Pairing of 21 active neutrons in orbits of a spherical Nilsson potential: quasi-spin bounds

Above a frozen core, the model keeps six levels (2p3/2, 0i13/2, 1f5/2, 2p1/2, 1g9/2, 0i11/2) at ε = 0, 0.1, 0.8, 1.5, 4.8, 6.3 MeV, with room for 2, 7, 3, 1, 5, 6 time-reversed pairs. Of the 21 neutrons, one in 1g9/2 stays unpaired (seniority 1), and its fixed energy 4.8 is left out. With p_j pairs in level j, and S₊ = Σ S_j₊ creating a pair in any state,
H = 0.2 p₂ + 1.6 p₃ + 3 p₄ + 9.6 p₅ + 12.6 p₆ − G S₊S₋, G = 0.15 MeV.
Bound the lowest energy E in this sector.

Bounds are rounded outwards (lower ones down, upper ones up), and the terms that go into them to the safe side. Gaps come from the printed numbers, unless stated otherwise.

Blocking leaves Ω = 2, 7, 3, 1, 4, 6 places for 10 pairs. The levels are quasi-spins 1, 7/2, 3/2, 1/2, 2, 3, with S_j₊S_j₋ = p_j(Ω_j − p_j + 1). The Fermi sea p = (2, 7, 1, 0, 0, 0) gives E ≤ 3 − 0.15·(2·1 + 7·1 + 1·3) = 1.2. The total quasi-spin is ≤ 23/2, so its Casimir gives S₊S₋ ≤ 10·14 = 140 and E ≥ 3 − 0.15·140 = −18. The state φ that attains 140 fills each level to 10/23, and has energy (10/23)·123.2 − 21 ≤ 32.566.

Schur complement. The state φ draws 10 of 23 places without replacement, so its energy variance is (10·13/22)·[1338.16/23 − (123.2/23)²] ≤ 174.2505. Orthogonal to φ the quasi-spin is ≤ 21/2, so S₊S₋ ≤ 9·13 and H ≥ 3 − 0.15·117 = −14.55. With φ's energy rounded down, the lower root of (32.5652 − E)(−14.55 − E) = 174.2505 gives E ≥ −17.997.

Pair vibrations (RPA). Close the lowest four levels, with 13 pairs and energy 9.2. Let b = S_j₋/√Ω_j above and S_j₊/√Ω_j below. Then b†b is at most the number of excitations and [b, b†] ≤ 1, so Bogoliubov's sum of squares for true bosons, if stable, still bounds H from below. The modes solve
2/z + 7/(z − 0.2) + 3/(z − 1.6) + 1/(z − 3) + 4/(9.6 − z) + 6/(12.6 − z) = 1/0.15.
At z = 3.7264 the left side is at most 0.53672 + 1.98503 + 1.41084 + 1.37666 + 0.68102 + 0.67617 < 1/0.15, so this chemical potential is stable, and the roots below that are ≤ 0.0389, 0.9798, 2.4636 and 3.7264. Their shifts from the closed levels give the zero-point energy, and the three missing pairs count at the chemical potential, so E ≥ 9.2 − 3·3.7264 − (0.0389 − 0) − (0.9798 − 0.2) − (2.4636 − 1.6) − (3.7264 − 3) ≥ −4.388.

Two-level pieces. Write H as a sum of five pieces, each with one step of the spectrum and a share of G, so that E is at least the sum of their minima. With q pairs above level k, a piece is tridiagonal in q, for two quasi-spins that Perron–Frobenius makes maximal.
k | piece | quasi-spins | q | lowest ≥
1 | 0.2 q − 0.00015 S₊S₋ | 1, 21/2 | 8 to 10 | 1.5828
2 | 1.4 q − 0.0339 S₊S₋ | 9/2, 7 | 1 to 10 | 0.2475
3 | 1.4 q − 0.0279 S₊S₋ | 6, 11/2 | 0 to 10 | −1.1160
4 | 6.6 q − 0.0879 S₊S₋ | 13/2, 5 | 0 to 10 | −4.0997
5 | 3 q − 0.00015 S₊S₋ | 17/2, 3 | 0 to 6 | −0.0121
Piece 1 has diagonal (1.5829, 1.78215, 1.982) and off-diagonal −0.00015·(√234, √240). Shifted by −1.5828, its pivots are 0.000100, 0.147, 0.40 > 0.
Piece 5 has diagonal (−0.012, 2.98695, 5.9865, 8.98665, 11.9874, 14.98875, 17.9907) and off-diagonal −0.00015·(√480, √810, √960, √924, √720, √390). Shifted by 0.0121, its pivots are 0.000100, 2.89, 6.00, 9.00, 12.0, 15.0, 18 > 0.
Summing all five, E ≥ −3.398.

Barta. No off-diagonal element of H is positive, so E is at least the least local energy Hψ/ψ of any ψ > 0. With the amplitude Π x_j^p_j on each placement of the 10 pairs, Hψ/ψ = Σ 2ε_j p_j − G[10 + (Σ p_j/x_j)(Σ (Ω_j − p_j) x_j)]. For x = 1, 0.936, 0.463, 0.292, 0.143, 0.129, the five lowest of the 651 fillings p and the highest are
(0, 0, 0, 1, 4, 5): 104.4 − 0.15·(10 + 70.1564·10.07) ≥ −3.072
(2, 4, 3, 1, 0, 0): 8.6 − 0.15·(10 + 16.1777·4.154) ≥ −2.981
(1, 5, 3, 1, 0, 0): 8.8 − 0.15·(10 + 16.2461·4.218) ≥ −2.979
(0, 6, 3, 1, 0, 0): 9 − 0.15·(10 + 16.3144·4.282) ≥ −2.979
(2, 5, 3, 0, 0, 0): 5.8 − 0.15·(10 + 13.8214·3.51) ≥ −2.977
(2, 2, 0, 0, 0, 6): 76 − 0.15·(10 + 50.6484·6.933) ≥ 21.828
So E ≥ −3.072.

The projected BCS state (S₁₊ + 0.93 S₂₊ + 0.49 S₃₊ + 0.24 S₄₊ + 0.056 S₅₊ + 0.041 S₆₊)¹⁰|blocked⟩/10! has a squared norm of about 1.67, the t¹⁰ coefficient of (1 + t)² (1 + 0.8649 t)⁷ (1 + 0.2401 t)³ (1 + 0.0576 t) (1 + 0.003136 t)⁴ (1 + 0.001681 t)⁶. It has ⟨p⟩ ≈ 1.76, 6.05, 1.83, 0.240, 0.0626, 0.0506 and, from unrounded values, Σ 2ε_j⟨p_j⟩ ≤ 6.09707 and ⟨S₊S₋⟩ ≥ 47.78582, so E ≤ 6.09707 − 0.15·47.78582 ≤ −1.0708. Barta's least and greatest local energies Hψ/ψ for a converged ψ > 0 (651 components, 50 ms) give −1.0960 ≤ E ≤ −1.0959, with ⟨p⟩ ≈ 1.77, 6.08, 1.81, 0.233, 0.0637, 0.0517. That upper bound is a gain of 2.2959 MeV on the sea, of which this projected state misses 1.1%.

The column G = 0.15 gives the gap from each lower bound above to −1.0959, as a share of that gain. The other two use their own gains, and retuned, unrounded bounds.
method | G = 0.0375 | G = 0.15 | G = 0.6 | time
Casimir | 6261% | 736% | 99.7% | <1 ms
Schur | 9476% | 736% | 75% | <1 ms
bosons | 57% | 143% | 58% | 0.1 s
two-level pieces | 834% | 100% | 6.6% | 0.2 s
Barta | 345% | 86% | 12% | 60 ms